Certified correlations of the spin-(½, 1, ½, ½, ½) Heisenberg Lieb ladder

Each cell n ∈ ℤ has spins aₙ, bₙ, cₙ, dₙ and fₙ of lengths ½, 1, ½, ½ and ½ (ħ = 1), and

H = Σₙ [−aₙ·dₙ − dₙ·aₙ₊₁ − cₙ·fₙ − fₙ·cₙ₊₁ + 0.5 (aₙ·bₙ + bₙ·cₙ)].

Bound the mean of O = cₙ·dₙ, averaged over n, in every ground state, and then other correlations.

Bounds are rounded outwards (lower ones down, upper ones up). Widths come from the printed bounds.

The spectrum of O runs from −0.75 to 0.25. A matrix-product state of bond dimension χ = 48 has energy at most U = −1.7216 per cell. A ground state of H is a trial state for H + tΣₙO, so if that operator's energy is at least L(t), then t⟨O⟩ ≥ L(t) − U.

For t = 0.25, that operator is the sum of the translates of

K = −a₂·d₂ − d₁·a₂ − c₂·f₂ − f₁·c₂ + 0.5 a₂·b₂ + 0.5 b₂·c₂ + 0.25 c₂·d₂.

The lowest sectors of K begin at −1.585 for total spin 0, −1.649 for 1 and −1.687 for 2. So ⟨O⟩ ≥ (−1.687 + 1.7216)/0.25 ≥ 0.138.

Averaged over translations, any state's density matrix on the consecutive sites a₁, b₁, c₁, d₁, f₁, a₂, b₂, c₂, d₂, f₂ (written a₁…f₂) has equal marginals on its first and last five spins. Minimizing the energy over all such matrices, at round values of t picked with hindsight from the optimization below, gives:

t | L(t) | ⟨O⟩
−10 | −4.216 | ≤ 0.250
−5 | −2.968 | ≤ 0.250
−2 | −2.222 | ≤ 0.251
0.2 | −1.6895 | ≥ 0.160
0.5 | −1.664 | ≥ 0.115
1 | −1.845 | ≥ −0.124

With t optimized for each side, and shown rounded, the interval closes as follows. Each row rests on separate certificates, which are not printed. At infinite t, H drops out, which leaves a bound on O alone, such as an end of its spectrum. Widths are fractions of the operator's spectral range.

best cluster tried of each length, by L(0) | L(0) | best t (lower, upper) | ⟨O⟩ | width | time
d₁…f₂ | −1.744 | 0.37, −∞ | 0.164 to 0.25 | 8.6% | 0.2 s
c₁…f₂ | −1.744 | 0.37, −13 | 0.164 to 0.25 | 8.6% | 0.2 s
b₁…f₂ | −1.740 | 0.369, −10 | 0.175 to 0.25 | 7.5% | 0.8 s
a₁…f₂ | −1.736 | 0.376, −4.7 | 0.187 to 0.25 | 6.3% | 2 s

Without any U, a₁…f₂ allows −0.75 to 0.25; with U = −1.49999 (χ = 1), −0.311 to 0.25; with U = −1.69 (χ = 2), 0.103 to 0.25; with U = −1.7166 (χ = 4), 0.173 to 0.25.

The same method bounds other means. The last two columns, from the density matrix that gives L(0) and from the trial state, are uncertified.

operator | spectral range | proved on a₁…f₂ | width | at L(0) | trial state
aₙ·dₙ | 1 | 0.203 to 0.249 | 4.6% | 0.234 | 0.229
aₙ·bₙ | 1.5 | −0.888 to −0.695 | 13% | −0.803 | −0.806
cₙ·dₙ | 1 | 0.187 to 0.25 | 6.3% | 0.233 | 0.227
dₙ·fₙ | 1 | 0.201 to 0.25 | 4.9% | 0.249 | 0.249
bₙ·dₙ | 1.5 | −0.701 to −0.405 | 20% | −0.568 | −0.537
cₙ·aₙ₊₁ | 1 | 0.139 to 0.235 | 9.6% | 0.201 | 0.181
bₙ·aₙ₊₁ | 1.5 | −0.592 to −0.266 | 22% | −0.465 | −0.363
fₙ·dₙ₊₁ | 1 | 0.181 to 0.25 | 6.9% | 0.248 | 0.237
aₙ·aₙ₊₁ | 1 | 0.139 to 0.238 | 9.9% | 0.202 | 0.182

These averages over n have consequences. The spins aₙ and bₙ are entangled for at least some n, as −0.695 < −0.5, the limit for separable states.